Building the Kantorovich potential of three electrons on 10 sites of a square lattice

A finite lattice model has three electrons, at most one per site. The sites are A (0,0), B (1,0), C (2,0), D (3,0), E (0,1), F (1,1), G (2,1), H (3,1), J (1,2), K (2,2):

  A B C D
  E F G H
    J K

The Coulomb pair energy 60/r is rounded to w = 60, 42, 30, 27, 21, 20, 19 at squared distances r² = 1, 2, 4, 5, 8, 9, 10. The mean occupations are ρ = A 0.4, B 0.4, C 0.4, D 0.4, E 0.2, F 0.2, G 0.2, H 0.4, J 0.2, K 0.2. A plan is a mixture of configurations (lists of occupied sites) with these means, and V is the least mean repulsion of any plan. No quantum state with these occupations has less.

The pair energies are
   B  C  D  E  F  G  H  J  K
A 60 30 20 60 42 27 19 27 21
B    60 30 42 60 42 27 30 27
C       60 27 42 60 42 27 30
D          19 27 42 60 21 27
E             60 30 20 42 27
F                60 30 60 42
G                   60 42 60
H                      27 42
J                         60

Given any potential u on the sites, call a configuration's repulsion minus its sum of u its net energy. If c is the lowest of the 120 net energies, averaging gives V ≥ c + Σ u_i ρ_i. Start from u = 0. The lowest configurations are ADJ, ADK, so V ≥ c = 20 + 27 + 21 = 68.

If every lowest configuration has at most k electrons in a set S, but ρ(S) > k, raising u on S by δ gains δ(ρ(S) − k), until a fuller configuration ties. Each step scans many sets for an S with a large gain. It lists the configurations that are lowest, then one that ties with them soonest and its present net energy. A site written twice counts double, and is raised by 2δ.
1. S = BCFG has ρ = 1.2 but gets none from ADJ, ADK. ACK has 1 there, at 81, so δ = 13. Now u = (0, 13, 13, 0, 0, 13, 13, 0, 0, 0), c = 68, V ≥ 83.6.
2. S = CDFGH has ρ = 1.6 but gets 1 from ACK, ADJ, ADK, BDJ. ADF has 2 there, at 89 − 13 = 76, so δ = 8. Now u = (0, 13, 21, 8, 0, 21, 21, 8, 0, 0), c = 60, V ≥ 88.4.
3. S = BCFG has ρ = 1.2 but gets at most 1 from ACK, ADF, ADG, ADJ, ADK, BDJ, CEH. CFH has 2 there, at 114 − 21 − 21 − 8 = 64, so δ = 4. Now u = (0, 17, 25, 8, 0, 25, 25, 8, 0, 0), c = 56, V ≥ 89.2.
4. S = BGHK has ρ = 1.2 but gets at most 1 from ACK, ADF, ADG, BDJ, CEH, CFH. BDK has 2 there, at 84 − 17 − 8 = 59, so δ = 3. Now u = (0, 20, 25, 8, 0, 25, 28, 11, 0, 3), c = 53, V ≥ 89.8.
5. S = ABEF has ρ = 1.2 but gets 1 from ACK, ADG, BDJ, BDK, BHJ, CEH, CFH. AFH has 2 there, at 91 − 25 − 11 = 55, so δ = 2. Now u = (2, 22, 25, 8, 2, 27, 28, 11, 0, 3), c = 51, V ≥ 90.2.
6. S = ABBCEFG has ρ = 2.2 but gets 2 from ACK, ADG, AFH, BDJ, BDK, BHJ, CEH, CFH. BEH has 3 there, at 89 − 22 − 2 − 11 = 54, so δ = 3. Now u = (5, 28, 28, 8, 5, 30, 31, 11, 0, 3), c = 45, V ≥ 90.8.

The lowest configurations can now be mixed into ρ, and such a plan attains the bound:
probability | configuration | repulsion | sum of u
0.2 | ACK | 30 + 21 + 30 = 81 | 36
0.2 | ADG | 20 + 27 + 42 = 89 | 44
0.2 | BDJ | 30 + 30 + 21 = 81 | 36
0.2 | BEH | 42 + 27 + 20 = 89 | 44
0.2 | CFH | 42 + 42 + 30 = 114 | 69
Hence V = 0.2·81 + 0.2·89 + 0.2·81 + 0.2·89 + 0.2·114 = 90.8, which is 64.12 below the mean field, Σ_{i<j} w_ij ρ_i ρ_j = 154.92. Relative to that 64.12, the gap was 36% initially, 11% after step 1, 2.5% after step 3 and 0.94% after step 5.

An error in the potential leaves the bound valid, at this price:
change | a lowest configuration | change in c | change in Σ u_i ρ_i | loss
u_A + 5 | ACK | −5 | 2 | 3
u_A − 5 | BDJ | 0 | −2 | 2
u_C + 5 | ACK | −5 | 2 | 3
u_C − 5 | ADG | 0 | −2 | 2
u_H + 5 | AFH | −5 | 2 | 3
u_H − 5 | ACK | 0 | −2 | 2
u_F + 5 | AFH | −5 | 1 | 4
u_F − 5 | ACK | 0 | −1 | 1